Building the Kantorovich potential of four electrons on 8 sites of a triangular lattice

A finite lattice model has four electrons, at most two per site. Along two unit vectors at 60°, the sites are A (2,0), B (1,1), C (2,1), D (3,1), E (4,1), F (2,2), G (3,2), H (0,3):

   A
  B C D E
     F G
  H

The screened pair energy 120 exp(−r/3)/r is rounded to w = 86, 39, 31, 19, 15, 11 at squared distances r² = 1, 3, 4, 7, 9, 12. A pair on one site has w = 170. The mean occupations are ρ = A 0.2, B 0.1, C 0.3, D 1.3, E 1, F 0.4, G 0.6, H 0.1. A plan is a mixture of configurations (lists of occupied sites) with these means, and V is the least mean repulsion of any plan. No quantum state with these occupations has less.

The pair energies are
    A   B   C   D   E   F   G   H
A 170  86  86  39  19  31  19  19
B     170  86  31  15  39  19  39
C         170  86  31  86  39  31
D             170  86  86  86  19
E                 170  39  86  11
F                     170  86  39
G                         170  19
H                             170

Given any potential u on the sites, call a configuration's repulsion minus its sum of u its net energy. If c is the lowest of the 266 net energies, averaging gives V ≥ c + Σ u_i ρ_i. Start from the Hartree potential Σ_j w_ij ρ_j, rounded: u = A 164, B 146, C 281, D 432, E 365, F 310, G 354, H 97. The lowest is CDEG, with c = 414 − 281 − 432 − 365 − 354 = −1018, so V ≥ −1018 + 1404.4 = 386.4.

If every lowest configuration has at most k electrons in a set S, but ρ(S) > k, raising u on S by δ gains δ(ρ(S) − k), until a fuller configuration ties. Each step scans many sets for an S with a large gain. It lists the configurations that are lowest, then one that ties with them soonest and its present net energy.
1. S = ABDH has ρ = 1.7 but gets 1 from CDEG. BDDE has 3 there, at 419 − 146 − 432 − 432 − 365 = −956, so δ = 62/2 = 31. Now u = (195, 177, 281, 463, 365, 310, 354, 128), c = −1049, V ≥ 408.1.
2. S = ABFGH has ρ = 1.4 but gets 1 from BDDE, CDEG. ADEG has 2 there, at 335 − 195 − 463 − 365 − 354 = −1042, so δ = 7. Now u = (202, 184, 281, 463, 365, 317, 361, 135), c = −1056, V ≥ 410.9.
3. S = H has ρ = 0.1 but gets none from ADEG, BDDE, CDEG. DDEH has 1 there, at 391 − 463 − 463 − 365 − 135 = −1035, so δ = 21. Now u = (202, 184, 281, 463, 365, 317, 361, 156), c = −1056, V ≥ 413.
4. S = EFGH has ρ = 2.1 but gets at most 2 from ADEG, BDDE, CDEG, DDEH. DEGH has 3 there, at 307 − 463 − 365 − 361 − 156 = −1038, so δ = 18. Now u = (202, 184, 281, 463, 383, 335, 379, 174), c = −1092, V ≥ 414.8.
5. S = ABCFH has ρ = 1.1 but gets 1 from ADEG, CDEG, DDEH, DEGH. ADEF has 2 there, at 300 − 202 − 463 − 383 − 335 = −1083, so δ = 9. Now u = (211, 193, 290, 463, 383, 344, 379, 183), c = −1101, V ≥ 415.7.
6. S = B has ρ = 0.1 but gets none from ADEF, ADEG, CDEG, DDEH, DEGH. BDEG has 1 there, at 323 − 193 − 463 − 383 − 379 = −1095, so δ = 6. Now u = (211, 199, 290, 463, 383, 344, 379, 183), c = −1101, V ≥ 416.3.
7. S = DFG has ρ = 2.3 but gets 2 from ADEF, ADEG, BDEG, CDEG, DDEH, DEGH. DDEF has 3 there, at 553 − 463 − 463 − 383 − 344 = −1100, so δ = 1. Now u = (211, 199, 290, 464, 383, 345, 380, 183), c = −1103, V ≥ 416.6.

The lowest configurations can now be mixed into ρ, and such a plan attains the bound:
probability | configuration | repulsion | sum of u
0.3 | CDEG | 86 + 31 + 39 + 86 + 86 + 86 = 414 | 1517
0.3 | DDEF | 170 + 86 + 86 + 86 + 86 + 39 = 553 | 1656
0.1 | ADEF | 39 + 19 + 31 + 86 + 86 + 39 = 300 | 1403
0.1 | ADEG | 39 + 19 + 19 + 86 + 86 + 86 = 335 | 1438
0.1 | BDEG | 31 + 15 + 19 + 86 + 86 + 86 = 323 | 1426
0.1 | DEGH | 86 + 86 + 19 + 86 + 11 + 19 = 307 | 1410
Hence V = 0.3·414 + 0.3·553 + 0.1·300 + 0.1·335 + 0.1·323 + 0.1·307 = 416.6, which is 284.98 below the mean field, ½Σ_ij w_ij ρ_i ρ_j = 701.58. Relative to that 284.98, the gap was 11% initially, 2.0% after step 2, 0.63% after step 4 and 0.11% after step 6.

Other starting points would have given:
trial potential | u, rounded | lowest | V ≥ | gap
zero | 0, 0, 0, 0, 0, 0, 0, 0 | AEFH | 158 | 91%
the Fermi–Amaldi potential, 3/4 of Σ_j w_ij ρ_j | 123, 110, 210, 324, 274, 233, 265, 73 | CDEG | 394.3 | 7.8%
the potential of ρ less the one unit of charge nearest the site (its own first) | 80, 71, 169, 262, 195, 191, 217, 49 | CDEG | 391.9 | 8.7%